Moment hierarchy for the spin-1/2 Heisenberg model on the square-kagome lattice with the short diagonals of its octagons, J = (1, 1, 1, 1)

Spins 1/2 sit on the infinite square-kagome lattice with the short diagonals of its octagons. Its 2D cell has six sites (A1, A2, B1 to B4), and B2(1,0) is B2 shifted by (1,0) cells. Each cell's 20 bonds form four symmetry classes:
class 1, J₁ = 1: A1–B1, A1–B2, A1–B3, A1–B4, A2–B1, A2–B2(1,0), A2–B3(1,−1), A2–B4(0,−1) (making a connected net)
class 2, J₂ = 1: B1–B2, B1–B4(0,−1), B2–B3(0,−1), B3–B4 (making squares)
class 3, J₃ = 1: A1–A2, A1–A2(−1,0), A1–A2(0,1), A1–A2(−1,1) (short diagonals, making a connected net)
class 4, J₄ = 1: B1–B2(1,0), B1–B4, B2–B3, B3–B4(−1,0) (short diagonals, making squares)
H = Σ J Sᵢ·Sⱼ counts each bond once, with ħ = 1. Bound the ground-state energy per site, e.

Bounds and proved ranges are rounded outwards (lower ends down, upper ends up), and a tiny safety margin can shift even round values. Gaps and percentages come from the printed numbers.

Let c₁, c₂, c₃, c₄ be the means of ⟨S·S⟩ over each class. Then e = (4/3)c₁ + (2/3)c₂ + (2/3)c₃ + (2/3)c₄. Adding angular momenta shows 4c₃ ≥ −3/2 on a four-arm star (A1, A2, A2(−1,0), A2(0,1), A2(−1,1)) and 4c₁ + 2c₂ + 2c₄ ≥ −2 on a square pyramid (A1, B1, B3, B2, B4). Multiplying by 1/6 and 1/3 and summing gives e ≥ −0.9167.

Any state bounds e from above. These repeat a unit along the given cell vectors, perhaps with commuting or disjoint gates on top, so that interval arithmetic can evaluate them on the infinite lattice.
optimized unit | repeated by | e ≤
six unentangled spins | (1,0) (0,1) | −0.5 + 10⁻⁶
six spins with 20 commuting gates exp(−iθSᶻSᶻ), one a bond, in local axes | (1,0) (0,1) | −0.6547
one 16-site and one 2-site cluster | (1,1) (1,−2) | −0.6163
one 12-site cluster joined by three 4-site gates | (1,1) (1,−1) | −0.6742

The matrix ⟨P†Q⟩ over any list of operators is positive semidefinite in every state. A ground state averaged over symmetries keeps its energy, so entries can be equated under translations and 8 point operations, and many vanish or coincide by spin symmetries and time reversal. Optimizing over the remaining entries, or moments, is a semidefinite program, whose dual certificate is verified in interval arithmetic. Lists are centred on A1 and B1, with 1 included, and reach is the sum of an operator's sites' distances from the centre, in bonds. For example, with A1, B1, A2 as sites 0 to 2, the matrix's real part, summed over components, includes
P \ Q | S₀ | S₁ | S₂ | iS₀×S₁ | iS₀×S₂
S₀ | 3/4 | c₁ | c₃ | −c₁ | −c₃
S₁ | c₁ | 3/4 | c₁ | c₁ | 0
S₂ | c₃ | c₁ | 3/4 | 0 | c₃
iS₀×S₁ | −c₁ | c₁ | 0 | 3/8 − (1/2)c₁ | (1/2)c₁
iS₀×S₂ | −c₃ | 0 | c₃ | (1/2)c₁ | 3/8 − (1/2)c₃

rung | operators added (how many at each centre) | moments | e ≥ | relative gap to −0.6742 | uncertified c₁, c₂, c₃, c₄ | seconds
1 | Sᵢ to reach 1 (9+7) | 14 | −1.5834 | 135% | −0.12, −0.71, −0.71, −0.71 | <0.1
2 | Sᵢ to reach 2 (29+21) | 47 | −1.5001 | 123% | 0.00, −0.75, −0.75, −0.75 | <0.1
3 | Sᵢ·Sⱼ on bonds to reach 2 (16+11) | 73 | −1.0125 | 50% | −0.02, −0.49, −0.49, −0.49 | <0.1
4 | Sᵢ×Sⱼ on bonds to reach 3 (48+35) | 417 | −0.7567 | 12% | −0.05, −0.35, −0.34, −0.35 | 0.2
5 | rank-2 SᵢSⱼ on bonds to reach 2 (16+11) | 417 | −0.7567 | 12% | −0.05, −0.35, −0.34, −0.35 | 0.2
6 | products of spins two steps apart to reach 2 (120+72) | 1339 | −0.7424 | 10% | −0.05, −0.34, −0.33, −0.34 | 2
7 | three-spin products to reach 2 (112+60) | 1339 | −0.7401 | 9.8% | −0.05, −0.34, −0.33, −0.34 | 3
8 | Sᵢ to reach 4 (105+83); Sᵢ·Sⱼ on bonds to reach 3 (48+35); Sᵢ×Sⱼ on bonds to reach 4 (72+47); rank-2 SᵢSⱼ on bonds to reach 3 (48+35) | 4292 | −0.7292 | 8.2% | −0.05, −0.34, −0.32, −0.34 | 30
Rank 2 is the symmetric traceless part of the tensor product, and pairs two steps apart get all three products. Three-spin products live on connected triples, as Sᵢ(Sⱼ·Sₖ) and Sᵢ·(Sⱼ×Sₖ). The levels of a three-arm star require c₂ + 2c₄ ≥ −1.25, but rungs 1, 2 and 3 have −2.13, −2.25 and −1.47. Rung 4 has −1.05.

Starting from rung 7's −0.7401, each group of operators is either dropped or extended by one shell, and the extensions' gains were used to choose rung 8:
operators | e ≥ if dropped | next reach (how many) | moments | e ≥ if extended
Sᵢ | −0.7528 | 3 (61+45) | 2089 | −0.7337
Sᵢ·Sⱼ on bonds | −0.7401 | 3 (48+35) | 1659 | −0.7397
Sᵢ×Sⱼ on bonds | −0.7528 | 4 (72+47) | 1833 | −0.7391
rank-2 SᵢSⱼ on bonds | −0.7401 | 3 (48+35) | 1659 | −0.7401
products of spins two steps apart | −0.7524 | 3 (240+156) | 2506 | −0.7379
three-spin products | −0.7424 | 3 (288+180) | 3191 | −0.7325
Of the extensions that were run, that of three-spin products gains most, 0.0076 or 12% of that rung's gap. Adding Sᵢ·Sⱼ on bonds gained 0.4876 at first, but none of that is lost by dropping them now.

Rung 8 raises the −0.9167 worked out above to −0.7292, with a separate certificate that isn't printed. So −0.7292 ≤ e ≤ −0.6742, which is 0.1742 to 0.2292 below the unentangled state's −0.5. Minimizing and maximizing a mean under rung 7 and e ≤ −0.6742 bounds it too.
symmetry-averaged mean | rung 8, uncertified | best trial state | proved range
c₁ | −0.050 | −0.027 | −0.165 to 0.021
c₂ | −0.336 | −0.323 | −0.471 to −0.125
c₃ | −0.323 | −0.314 | not run
c₄ | −0.336 | −0.320 | −0.471 to −0.125
S·S on A1–B1(0,1) (2 steps) | 0.024 | not run | −0.072 to 0.109
S·S on A1–B1(−1,0) (2 steps) | 0.024 | not run | −0.072 to 0.109
S·S on A1–B1(1,0) (3 steps) | −0.009 | not run | −0.220 to 0.164
S·S on A1–B1(1,1) (3 steps) | −0.003 | not run | not run
S·S on A1–B1(0,2) (4 steps) | 0.002 | not run | not run

At other values of J₄, rung 7 and a state with commuting gates, its repeating unit and angles chosen afresh for each row, give these bounds, beside the rung's uncertified means:
J₄ | e ≥ | e ≤ | relative gap | c₁ | c₂ | c₃ | c₄ | S·S on A1–B1(0,1)
0.25 | −0.6115 | −0.5272 | 16% | −0.06 | −0.44 | −0.32 | −0.14 | 0.04
0.5 | −0.6428 | −0.5623 | 14% | −0.06 | −0.41 | −0.32 | −0.23 | 0.04
0.75 | −0.6869 | −0.6053 | 13% | −0.06 | −0.37 | −0.32 | −0.29 | 0.03
1.25 | −0.7997 | −0.7088 | 13% | −0.05 | −0.31 | −0.33 | −0.37 | 0.03
1.5 | −0.8641 | −0.7661 | 13% | −0.04 | −0.28 | −0.34 | −0.40 | 0.02
2 | −1.0025 | −0.8872 | 13% | −0.03 | −0.23 | −0.34 | −0.43 | 0.02